Temple and Schur bounds for V₄ as a butterfly

Sites 1, 3, 4 are V³⁺ (s = 1); site 2 is V⁴⁺ (s = 1/2). H = Σ J Sᵢ·Sⱼ over 5 bonds (model values, cm⁻¹):
J = 40 on 1–2
J = 20 on 2–3, 2–4
J = 10 on 1–3, 1–4
Bound E(S), the lowest energy of total spin S, and find the ground state's spin.

Bounds are rounded outwards (lower ones down, upper ones up), and the squared elements w and the terms of Schur's sum are rounded up. Errors and differences come from the printed numbers.

With S(…) summing spins, H is H₀ = 10 S₁·S(3,4) + 20 S(1,3,4)·S₂ plus V = 20 S₁·S₂. If S(3,4) and S(1,3,4) have spins a and b, H₀ has Kambe's levels ε = −5 a(a+1) − 5 b(b+1) + 10 S(S+1) − 17.5. Also 20 S₁·S₂ ≥ −20×(1/2)×(1 + 1) = −20.

By Weyl, a sector's nth level is at least its nth ε − 20; ρ is this bound for n = 2. Its first Kambe state has ⟨H⟩ = η ≥ E, where each bond of V adds J × projection factors × the dot product of the groups it joins. V's squared elements w to other states follow from 6j symbols, and only nonzero ones are listed. Temple gives E ≥ η − Σw/(ρ − η) if η < ρ. The Schur complement gives E ≥ L if L < ρ and Σ w/(ε − 20 − L) ≤ η − L.

S = 3/2, 5 multiplets: (a, b) = (2, 2) at ε = −40, (2, 1) at −20, (1, 2) at −20, (1, 1) at 0, …
  η = −40 + 20×(1/6)×(−3/2) = −45, and ρ = −40.
  To (2, 1) at −20: w = 20²×9/16 = 225
  Temple: E ≥ −45 − 225/5 ≥ −90.00, worse than Weyl's −60.
  Schur: L = −57.71 works, as 225/17.71 ≤ 12.705 ≤ 12.71.

S = 1/2, 4 multiplets: (a, b) = (2, 1) at ε = −50, (1, 1) at −30, (1, 0) at −20, (0, 1) at −20.
  η = −50 + 20×(−1/2)×(−1) = −40, and ρ = −50.
  Every w vanishes, so η is a level, but only E ≥ ρ follows.

S = 5/2, 3 multiplets: (a, b) = (2, 3) at ε = −20, (2, 2) at 10, (1, 2) at 30.
  η = −20 + 20×(1/3)×(−2) = −100/3, between −33.334 and −33.333, and ρ = −10.
  To (2, 2) at 10: w = 20²×7/18 < 155.6
  Temple: E ≥ −33.334 − 155.6/23.333 ≥ −40.01.
  Schur: L = −38.75 works, as 155.6/28.75 ≤ 5.413 ≤ 5.416.

Diagonalization certifies −53.0278 ≤ E(3/2) ≤ −53.0277. Errors from that upper end, relative to η − E ≈ −45 + 53.0277 = 8.0277, with Schur and Ritz keeping the lowest Kambe states exactly:
  Weyl: ≥ −60 (87%)
  Temple: ≥ −90.00 (461%)
  1 state: ≥ −57.71 (58%), ≤ −45 (100%)
  3 states: ≥ −53.0278 (<0.01%), ≤ −53.0277 (<0.01%)
Second-order perturbation theory, −45 − 225/20 ≈ −56.25, is too low by 40% of η − E.

For other spins Weyl gives E(7/2) ≥ 30 from (2, 3). So S = 3/2 is lowest, by between −50 + 53.0277 = 3.0277 and −40 + 53.0278 = 13.0278 cm⁻¹.